Five strictly correlated electrons in a row of three Gaussian dots

On a continuous line, the density ρ is a sum of normalized peaks, with weights 2 for exp(−0.25x²), 2 for exp(−(x − 4)²) and 1 for exp(−0.25(x − 7)²). Pairs at distance d repel with w = exp(−d/5)/d. V is the least mean repulsion of any plan, a joint distribution of the five positions with density ρ.

Bounds on the repulsion are rounded outwards (lower ones down, upper ones up), but the terms of a sum to the nearest. Gaps come from the printed numbers.

Let N(x) be the mean number to the left of x. For falling, convex w, Seidl's plan is optimal (Colombo, De Pascale and Di Marino): draw t uniformly from (0, 1), and put the electrons where N(x) = t, t + 1, t + 2, t + 3 and t + 4. It keeps the count in every interval as steady as whole numbers allow. Here the electrons' territories meet at x = 0.00, 2.66, 3.99 and 5.17.

To bound its energy, cut t into K equal slices. Since w is convex, a pair's mean repulsion in a slice is at least w at its mean distance (Jensen), and at most the chord of w there, drawn across all distances that the positions' ranges allow (w at the least, if they are unbounded). For K = 5, with the chords from unrounded positions:
t | ranges of the positions | mean positions | repulsion ≥ | ≤
0 to 0.2 | −∞ to −1.81, 0.00 to 0.36, 2.66 to 3.14, 3.99 to 4.16, 5.17 to 5.85 | −2.48, 0.18, 2.93, 4.08, 5.48 | 0.2208 + 0.0626 + 0.0410 + 0.0256 + 0.2098 + 0.1175 + 0.0654 + 0.6909 + 0.2355 + 0.5398 ≥ 2.20 | 2.60
0.2 to 0.4 | −1.81 to −1.19, 0.36 to 0.74, 3.14 to 3.42, 4.16 to 4.34, 5.85 to 6.64 | −1.48, 0.55, 3.29, 4.25, 6.26 | 0.328 + 0.081 + 0.055 + 0.027 + 0.211 + 0.129 + 0.056 + 0.860 + 0.186 + 0.333 ≥ 2.26 | 2.41
0.4 to 0.6 | −1.19 to −0.74, 0.74 to 1.19, 3.42 to 3.63, 4.34 to 4.55, 6.64 to 7.36 | −0.958, 0.958, 3.528, 4.442, 7.000 | 0.3558 + 0.0909 + 0.0629 + 0.0256 + 0.2327 + 0.1430 + 0.0494 + 0.9113 + 0.1438 + 0.2344 ≥ 2.24 | 2.37
0.6 to 0.8 | −0.74 to −0.36, 1.19 to 1.80, 3.63 to 3.82, 4.55 to 4.80, 7.36 to 8.19 | −0.547, 1.475, 3.725, 4.666, 7.752 | 0.330 + 0.100 + 0.068 + 0.023 + 0.283 + 0.166 + 0.045 + 0.880 + 0.111 + 0.175 ≥ 2.18 | 2.31
0.8 to 1 | −0.36 to 0.00, 1.80 to 2.66, 3.82 to 3.99, 4.80 to 5.17, 8.19 to ∞ | −0.18, 2.24, 3.90, 4.97, 8.98 | 0.255 + 0.108 + 0.069 + 0.017 + 0.432 + 0.212 + 0.039 + 0.755 + 0.071 + 0.112 ≥ 2.07 | 2.38

Averaging over the slices, with the last upper bound standing for V in gap/V:
K | V ≥ | V ≤ | gap/V | time
1 | 2.09 | no bound | – | 0.02 s
2 | 2.15 | 3.68 | 69% | 0.02 s
5 | 2.190 | 2.414 | 10% | 0.05 s
20 | 2.2062 | 2.2225 | 0.74% | 0.2 s
100 | 2.20725 | 2.20832 | 0.048% | 0.8 s
500 | 2.207322 | 2.207420 | 0.0044% | 4 s

The dual certificate is the Kantorovich potential u, whose slope at x is the leftward force from the other electrons when one is at x. With u(−∞) = 0, uncertified and from unrounded positions:
x | ρ | N(x) | the others | u′ | u
−3 | 0.059 | 0.034 | 0.1, 2.8, 4.0, 5.3 | 0.13 | 0.30
−2 | 0.21 | 0.157 | 0.3, 3.1, 4.1, 5.7 | 0.23 | 0.48
−1 | 0.44 | 0.480 | 0.9, 3.5, 4.4, 6.9 | 0.33 | 0.76
1 | 0.44 | 1.521 | −0.9, 3.6, 4.5, 7.1 | −0.03 | 1.05
2 | 0.23 | 1.848 | −0.3, 3.9, 4.9, 8.5 | 0.22 | 1.12
3 | 0.48 | 2.126 | −2.2, 0.2, 4.1, 5.6 | 0.81 | 1.60
4 | 1.2 | 3.012 | −3.5, 0.0, 2.7, 5.2 | 0.04 | 2.49
5 | 0.52 | 3.921 | −0.1, 2.3, 3.9, 9.0 | −0.95 | 1.55
6 | 0.24 | 4.235 | −1.7, 0.4, 3.2, 4.2 | −0.44 | 0.88
7 | 0.28 | 4.500 | −1.0, 1.0, 3.5, 4.4 | −0.23 | 0.56
8 | 0.22 | 4.760 | −0.4, 1.7, 3.8, 4.7 | −0.15 | 0.37
9 | 0.10 | 4.921 | −0.1, 2.3, 3.9, 5.0 | −0.10 | 0.25
10 | 0.030 | 4.983 | 0.0, 2.6, 4.0, 5.1 | −0.06 | 0.17

Moving the peaks, with their shapes fixed (K = 200):
centres | V ≥ | V ≤
0, 2, 3.5 | 4.52555 | 4.52614
0, 3, 5.25 | 3.03911 | 3.03956
0, 6, 10.5 | 1.51132 | 1.51166
0, 8, 14 | 1.26633 | 1.26679